Free energy of the Blume–Capel model on the king's-move lattice

The infinite king's-move lattice has a site at each integer (x,y). Bonds join sites that differ by (1,0), (0,1), (1,−1) or (1,1). Each site has a spin σ = +1, 0 or −1. The Boltzmann weight has a factor (1/2)^(σᵢσⱼ) for each bond and (1/5)^(σᵢ²) for each site. Bound κ = lim Z^(1/N), where Z sums these weights on a rectangle of N sites with free boundaries. The free energy per site is −kT ln κ.

Bounds are rounded outwards (lower ones down, upper ones up), and the gaps between them come from the printed numbers.

Let λₙ and μₙ be the growth factors of Z per row on an open strip and on a cylinder, with rows of n sites. Building Z column by column instead uses a matrix S that is symmetric, because the weights are mirror symmetric. Rayleigh's principle for S, with half of a strip as trial vector, gives κ^(n−m) ≥ λₙ/λₘ for odd m < n, and tr Sⁿ gives κⁿ ≤ μₙ for even n (Calkin–Wilf).

Each growth factor is the top eigenvalue of a transfer matrix T. Rows equivalent under spatial symmetry or exchanging + with − form one class, as do those joined by a slash, which continue alike. Entry (i, j) sums the weights of all rows of class j that can follow one of class i.

Strip of 1, on +, 0: 10T = [5 10; 4 10], so λ₁ = (15 + √185)/20 ≈ 1.4301.
Strip of 2, on ++, +0, +−/00: 800T = [257 1360 928; 68 800 928; 32 640 928] maps (12, 8, 7) to (20460, 13712, 12000), so 20460/12 ≤ 800λ₂ ≤ 12000/7. Numerically, λ₂ ≈ 2.1421.
Cylinder of 2, joined both ways round, on ++, +0, +−, 00: 6400T = [4097 20800 2048 6400; 520 8640 2560 6400; 128 6400 4352 6400; 128 5120 2048 6400] maps (52, 24, 22, 17) to (866100, 399520, 364800, 283392), so 364800/22 ≤ 6400μ₂ ≤ 283392/17. Numerically, μ₂ ≈ 2.6006.

Each eigenvalue lies between a Rayleigh quotient and the largest ratio (Tv)ᵢ/vᵢ of a positive vector (Collatz–Wielandt), and what follows uses those enclosures unrounded, or the exact values. The table takes the best m, and gives the least gap so far in ln κ over the estimated entropy, Δ ≈ 0.86 per site.
n | m | κ ≥ | κ ≤ | gap/Δ | time
2 | 1 | 1.4979 | 1.6127 | 8.6% | <0.01 s
3 | 1 | 1.5037 | – | 8.1% | <0.01 s
4 | 3 | 1.5120 | 1.5225 | 0.80% | <0.01 s
5 | 3 | 1.5123 | – | 0.78% | <0.01 s
6 | 5 | 1.5127 | 1.5144 | 0.13% | <0.01 s
7 | 5 | 1.5127 | – | 0.13% | <0.01 s
8 | 7 | 1.51280 | 1.51312 | 0.025% | 0.06 s
9 | 7 | 1.51280 | – | 0.025% | 0.06 s
10 | 9 | 1.512810 | 1.512879 | 0.0053% | 0.7 s
11 | 9 | 1.512810 | – | 0.0053% | 0.6 s
12 | 11 | 1.512810 | 1.512827 | 0.0013% | 9 s

Parity matters here: μ₃^(1/3) = 1.494 is below κ. The trial vector may also weight the states +, 0, − along each side of the strip: (8, 7, 8) lifts √(λ₃/λ₁) from 1.5037 to 1.5068, and (3, 2, 3) lifts √(λ₅/λ₃) from 1.51230 to 1.51259.

Altogether 0.413968 ≤ ln κ ≤ 0.413981. With all weights raised to the powers 1 ∓ 0.01, μ₁₂ gives κ ≤ 1.519604 and κ ≤ 1.506130. As ln κ is convex in that power, chords to κ ≥ 1.512810 bound its slope, the mean log weight per site: −0.4481 ≤ ⟨ln w⟩ ≤ −0.4425. So the entropy has 0.8564 ≤ ln κ − ⟨ln w⟩ ≤ 0.8621.